At which order in the interaction does each density-matrix bound fail? HNSe, (6e, 6o)

The model geometry is Cs, with these bond lengths in Å: N–Se 1.71; N–H 1.03. Angle: H–N–Se 108°. H is the Coulomb Hamiltonian of 6 electrons in the 6 active orbitals of a ¹A′ CASSCF/cc-pVDZ solution, with 18 inner orbitals (13 a′, 5 a″) kept full. The orbitals listed are the canonical Hartree–Fock orbitals of this H. This finite model is defined by its integrals in double precision, and its lower bounds say nothing about the continuum.

Orbitals (Cs labels; main atomic weights):
1 (a′): σ(N–Se, N–H); N 2s 65%, H 1s 17%
2 (a′): σ(N–Se, N–H); N 2p 58%, Se 4p 21%
3 (a′): on N; N 2p 78%, N 2s 11%
4 (a″): π*(N–Se); N 2p 46%, Se 4p 35%, non-valence 19%
5 (a′): σ*(N–Se); Se 4p 46%, N 2p 26%, non-valence 12%
6 (a′): σ*(N–H); H 1s 56%, N 2p 27%

The determinant Φ with occupations |222000⟩ lies at −2454.7547 hartree. E is H's lowest singlet eigenvalue, in millihartree (mEh) from there, and −E will be called the correlation energy. Now let F be Φ's Fock operator and H(λ) = F + λ(H − F), with integrals again in double precision. E(λ) is its lowest singlet eigenvalue minus ⟨Φ|H(λ)|Φ⟩. How do the lower bounds on E(λ)/λ² depend on λ?

Energy bounds are rounded outwards (lower ones down, upper ones up). The gaps and percentages that follow come from the printed numbers, and are rounded up where marked ≤.

⟨H⟩ is linear in the one- and two-electron density matrices (the moments), so its minimum under conditions that every state obeys is a lower bound, here certified in interval arithmetic. The minimizing moments are called the optimum. With annihilators a, occupations n = a†a and their total N, ⟨B†B⟩ ≥ 0 for any linear combination B of monomials aa (D), a†a† (Q) or a†a (G). For aaa (T1) or a†aa (T2), the three-electron terms cancel in ⟨B†B + BB†⟩ ≥ 0. The moments are spin-invariant, and obey the sum rules ⟨X(N − 6)⟩ = ⟨XS_z⟩ = 0 for X = 1 or a†a.

The orbital energies are −1090, −633, −504, 428, 514, 680 mEh. As λ → 0, E/λ² tends to the MP2 energy. In it, moving electrons i,j → a,b gives −c(x² + y² − xy)/Δ, with the repulsion integrals x = (i,a|j,b) and y = (i,b|j,a), the rise Δ in orbital energies, and c = 1, 2 or 4 orderings of the indices. The largest terms are:
2,2 → 6,6: (2,6|2,6) = 109, so −109²/2626 = −4.5
2,3 → 5,6: (2,5|3,6) = −20 and (2,6|3,5) = 35, so −4×(20² + 35² + 20×35)/2331 = −4.0
1,2 → 6,6: (1,6|2,6) = 67, so −2×67²/3083 = −2.9
2,2 → 5,5: (2,5|2,5) = 82, so −82²/2294 = −2.9
2,3 → 5,5: (2,5|3,5) = −54, so −2×54²/2165 = −2.7
1,2 → 5,6: (1,5|2,6) = 28 and (1,6|2,5) = −20, so −4×(28² + 20² + 28×20)/2917 = −2.4
1,3 → 5,6: (1,5|3,6) = 35 and (1,6|3,5) = 43, so −4×(35² + 43² − 35×43)/2788 = −2.3
From unrounded integrals, all terms add up to −41.38 (uncertified).

Bounds on E/λ², from above by the numerically exact full-CI state Ψ, with each gap as a share of that correlation energy. Pauli caps each spin orbital at one electron, and – was not solved.
λ | weight of Φ | upper | D+Pauli | DQ | DG | DQG | DQG+T1 | DQG+T1+T2
1/32 | 0.99998 | −41.699 | −31403 (75209%) | −138.2 (231%) | −46.28 (11%) | −42.744 (2.5%) | −41.963 (0.63%) | –
1/16 | 0.99993 | −42.026 | −15812 (37524%) | −139.1 (231%) | −46.68 (11%) | −43.090 (2.5%) | −42.290 (0.63%) | –
1/8 | 0.9997 | −42.6983 | −8017 (18676%) | −141.0 (230%) | −47.50 (11%) | −43.803 (2.6%) | −42.964 (0.62%) | −42.6985 (≤ 0.00047%)
1/4 | 0.9988 | −44.1170 | −4123 (9246%) | −145.0 (229%) | −49.26 (12%) | −45.327 (2.7%) | −44.398 (0.64%) | −44.1180 (0.0023%)
1/2 | 0.9946 | −47.3079 | −2182 (4512%) | −154.2 (226%) | −53.32 (13%) | −48.834 (3.2%) | −47.664 (0.75%) | −47.3164 (0.018%)
1 | 0.969 | −55.7673 | −1236 (2116%) | −179.6 (222%) | −64.73 (16%) | −58.57 (5.0%) | −56.573 (1.4%) | −55.8589 (0.16%)
2 | 0.559 | −100.414 | −903 (799%) | −471 (369%) | −126.3 (26%) | −116.70 (16%) | −106.72 (6.3%) | −102.064 (1.6%)
−1/2 | 0.9968 | −36.8749 | −2274 (6067%) | −124.6 (238%) | −40.70 (10%) | −37.809 (2.5%) | −37.198 (0.88%) | −36.8762 (0.0035%)
−1 | 0.989 | −33.2921 | −1256 (3673%) | −114.7 (245%) | −36.77 (10%) | −34.269 (2.9%) | −33.704 (1.2%) | −33.2981 (0.018%)
seconds at λ = 1 | – | – | 0.03 | 0.03 | 0.06 | 0.08 | 0.2 | 0.8

If a gap in E goes as λᵖ, then doubling λ multiplies the gap in E/λ² by 2ᵖ⁻².
conditions | λ | p
D+Pauli | 1/32 to 1/16 | 2 + log₂(15769.974/31361.301) = 1.0
DQ | 1/32 to 1/16 | 2 + log₂(97.074/96.501) = 2.0
DG | 1/32 to 1/16 | 2 + log₂(4.654/4.581) = 2.0
DQG | 1/32 to 1/16 | 2 + log₂(1.064/1.045) = 2.0
DQG+T1 | 1/32 to 1/16 | 2 + log₂(0.264/0.264) = 2.0
DQG+T1+T2 | 1/2 to 1 | 2 + log₂(0.0916/0.0085) = 5.4
To judge by these couplings: D+Pauli fails already at first order; DQ, DG, DQG and DQG+T1 get the second-order (MP2) term wrong; DQG+T1+T2 has an error that falls much faster than λ².

An eigenvalue is the least value of a condition's mean square over B with coefficients of norm 1. These are uncertified, like the moments below (– if above −10⁻⁵).
λ | 1/8 | 1/4 | 1/2 | 1 | 2 | −1/2 | −1
G at the DQ optimum | −0.0039 | −0.016 | −0.071 | −0.33 | −1.7 | −0.046 | −0.14
T1 at the DQG optimum | −0.00002 | −0.00007 | −0.00038 | −0.0027 | −0.064 | −0.00028 | −0.00091
T2 at the DQG optimum | −0.00002 | −0.00010 | −0.00051 | −0.0038 | −0.098 | −0.00040 | −0.0014

At λ = 1/4, the DQ optimum violates G, for example on orbital 4 [π*(N–Se)]. For B = a†₄↑a₄↓, B†B = (1−n₄↑)n₄↓ = n₄↓ − n₄↑n₄↓ has the rounded mean 0.0000 in Ψ, but −0.0012 in that optimum.

At λ = 1/4, the DQG optimum violates T1, for example on orbitals 1, 2 [σ(N–Se, N–H)], 3 [on N] and 4 [π*(N–Se)]. Take B₁ = a₄↑a₂↓a₂↑, B₂ = a₄↑a₃↓a₃↑ and B₃ = a₄↑a₃↑a₁↓ (braces are anticommutators).
rounded mean of | Ψ | DQG
{B₁†, B₁} = n₂↑n₂↓n₄↑ + (1−n₂↑)(1−n₂↓)(1−n₄↑) = 1 − n₂↑ − n₂↓ − n₄↑ + n₂↑n₂↓ + n₂↑n₄↑ + n₂↓n₄↑ | 0.000448 | 0.000465
{B₂†, B₂} = n₃↑n₃↓n₄↑ + (1−n₃↑)(1−n₃↓)(1−n₄↑) | 0.000144 | 0.000128
{B₃†, B₃} = n₁↓n₃↑n₄↑ + (1−n₁↓)(1−n₃↑)(1−n₄↑) | 0.000085 | 0.000076
{B₁†, B₂} = [n₄↑ + (1−n₄↑)]a†₂↑a†₂↓a₃↓a₃↑ = a†₂↑a†₂↓a₃↓a₃↑ | 0.000140 | 0.000137
{B₁†, B₃} = [n₄↑ + (1−n₄↑)]a†₂↑a†₂↓a₃↑a₁↓ = a†₂↑a†₂↓a₃↑a₁↓ | −0.000016 | 0.000019
{B₂†, B₃} = −[n₃↑n₄↑ − (1−n₃↑)(1−n₄↑)]a†₃↓a₁↓ = (1 − n₃↑ − n₄↑)a†₃↓a₁↓ | −0.000090 | −0.000101
For B = B₁ − 2B₂ − 2B₃, the last column gives ⟨B†B + BB†⟩ = 0.000465 + 4×0.000128 + 4×0.000076 − 4×0.000137 − 4×0.000019 − 8×0.000101 = −0.000151, against 0.000148 in Ψ.

At λ = 1/4, the DQG optimum violates T2, for example on orbitals 1, 2 [σ(N–Se, N–H)], 3 [on N] and 4 [π*(N–Se)]. Take B₁ = a†₁↓a₄↓a₂↑, B₂ = a†₂↓a₄↓a₃↑ and B₃ = a†₂↓a₄↓a₁↑.
rounded mean of | Ψ | DQG
{B₁†, B₁} = (1−n₁↓)n₂↑n₄↓ + n₁↓(1−n₂↑)(1−n₄↓) = n₁↓ − n₁↓n₂↑ − n₁↓n₄↓ + n₂↑n₄↓ | 0.000465 | 0.000436
{B₂†, B₂} = (1−n₂↓)n₃↑n₄↓ + n₂↓(1−n₃↑)(1−n₄↓) | 0.000199 | 0.000170
{B₃†, B₃} = n₁↑(1−n₂↓)n₄↓ + (1−n₁↑)n₂↓(1−n₄↓) | 0.000145 | 0.000132
{B₁†, B₂} = [n₄↓ + (1−n₄↓)]a†₂↑a†₂↓a₃↑a₁↓ = a†₂↑a†₂↓a₃↑a₁↓ | −0.000016 | 0.000019
{B₁†, B₃} = −[n₄↓ + (1−n₄↓)]a†₂↑a†₂↓a₁↓a₁↑ = −a†₂↑a†₂↓a₁↓a₁↑ | −0.000118 | −0.000160
{B₂†, B₃} = [(1−n₂↓)n₄↓ − n₂↓(1−n₄↓)]a†₃↑a₁↑ = −(n₂↓ − n₄↓)a†₃↑a₁↑ | 0.000131 | 0.000148
For B = B₁ − 2B₂ + 3B₃, the last column gives ⟨B†B + BB†⟩ = 0.000436 + 4×0.000170 + 9×0.000132 − 4×0.000019 − 6×0.000160 − 12×0.000148 = −0.000508, against 0.000350 in Ψ.

At λ = 2, the DQG optimum violates T1, for example on orbitals 1, 2 [σ(N–Se, N–H)], 3 [on N] and 6 [σ*(N–H)]. Take B₁ = a₆↑a₃↑a₁↑ and B₂ = a₆↑a₃↑a₂↑.
rounded mean of | Ψ | DQG
{B₁†, B₁} = n₁↑n₃↑n₆↑ + (1−n₁↑)(1−n₃↑)(1−n₆↑) = 1 − n₁↑ − n₃↑ − n₆↑ + n₁↑n₃↑ + n₁↑n₆↑ + n₃↑n₆↑ | 0.055 | 0.028
{B₂†, B₂} = n₂↑n₃↑n₆↑ + (1−n₂↑)(1−n₃↑)(1−n₆↑) | 0.032 | 0.003
{B₁†, B₂} = [n₃↑n₆↑ − (1−n₃↑)(1−n₆↑)]a†₁↑a₂↑ = −(1 − n₃↑ − n₆↑)a†₁↑a₂↑ | −0.033 | −0.030
In the last column the cross term's size exceeds the Cauchy–Schwarz limit √(0.028×0.003) = 0.009. For B = B₁ + B₂, ⟨B†B + BB†⟩ = 0.028 + 0.003 − 2×0.030 = −0.029, against 0.021 in Ψ.

At λ = −1, the DG optimum violates Q, for example on orbitals 1, 2 [σ(N–Se, N–H)], 5 [σ*(N–Se)] and 6 [σ*(N–H)]. Take B₁ = a†₆↑a†₆↓, B₂ = a†₅↑a†₅↓, B₃ = a†₂↑a†₂↓ and B₄ = a†₁↑a†₁↓.
rounded mean of | Ψ | DG
B₁†B₁ = (1−n₆↑)(1−n₆↓) = 1 − n₆↑ − n₆↓ + n₆↑n₆↓ | 0.9939 | 0.9940
B₂†B₂ = (1−n₅↑)(1−n₅↓) = 1 − n₅↑ − n₅↓ + n₅↑n₅↓ | 0.9936 | 0.9937
B₃†B₃ = (1−n₂↑)(1−n₂↓) = 1 − n₂↑ − n₂↓ + n₂↑n₂↓ | 0.0024 | 0.0027
B₄†B₄ = (1−n₁↑)(1−n₁↓) = 1 − n₁↑ − n₁↓ + n₁↑n₁↓ | 0.0010 | 0.0019
B₁†B₂ = a₆↓a₆↑a†₅↑a†₅↓ = a†₅↑a†₅↓a₆↓a₆↑ | 0.0008 | 0.0015
B₁†B₃ = a₆↓a₆↑a†₂↑a†₂↓ = a†₂↑a†₂↓a₆↓a₆↑ | 0.0326 | 0.0386
B₁†B₄ = a₆↓a₆↑a†₁↑a†₁↓ = a†₁↑a†₁↓a₆↓a₆↑ | 0.0203 | 0.0287
B₂†B₃ = a₅↓a₅↑a†₂↑a†₂↓ = a†₂↑a†₂↓a₅↓a₅↑ | 0.0283 | 0.0329
B₂†B₄ = a₅↓a₅↑a†₁↑a†₁↓ = a†₁↑a†₁↓a₅↓a₅↑ | 0.0173 | 0.0256
B₃†B₄ = a₂↓a₂↑a†₁↑a†₁↓ = a†₁↑a†₁↓a₂↓a₂↑ | 0.0011 | 0.0002
For B = B₁ + B₂ − 12B₃ − 11B₄, the last column gives ⟨B†B⟩ = 0.9940 + 0.9937 + 144×0.0027 + 121×0.0019 + 2×0.0015 − 24×0.0386 − 22×0.0287 − 24×0.0329 − 22×0.0256 + 264×0.0002 = −0.2484, against 0.4573 in Ψ.

The DQ gap is 14 times the DG gap with repulsion (λ = 1), and 23 times it with attraction (λ = −1).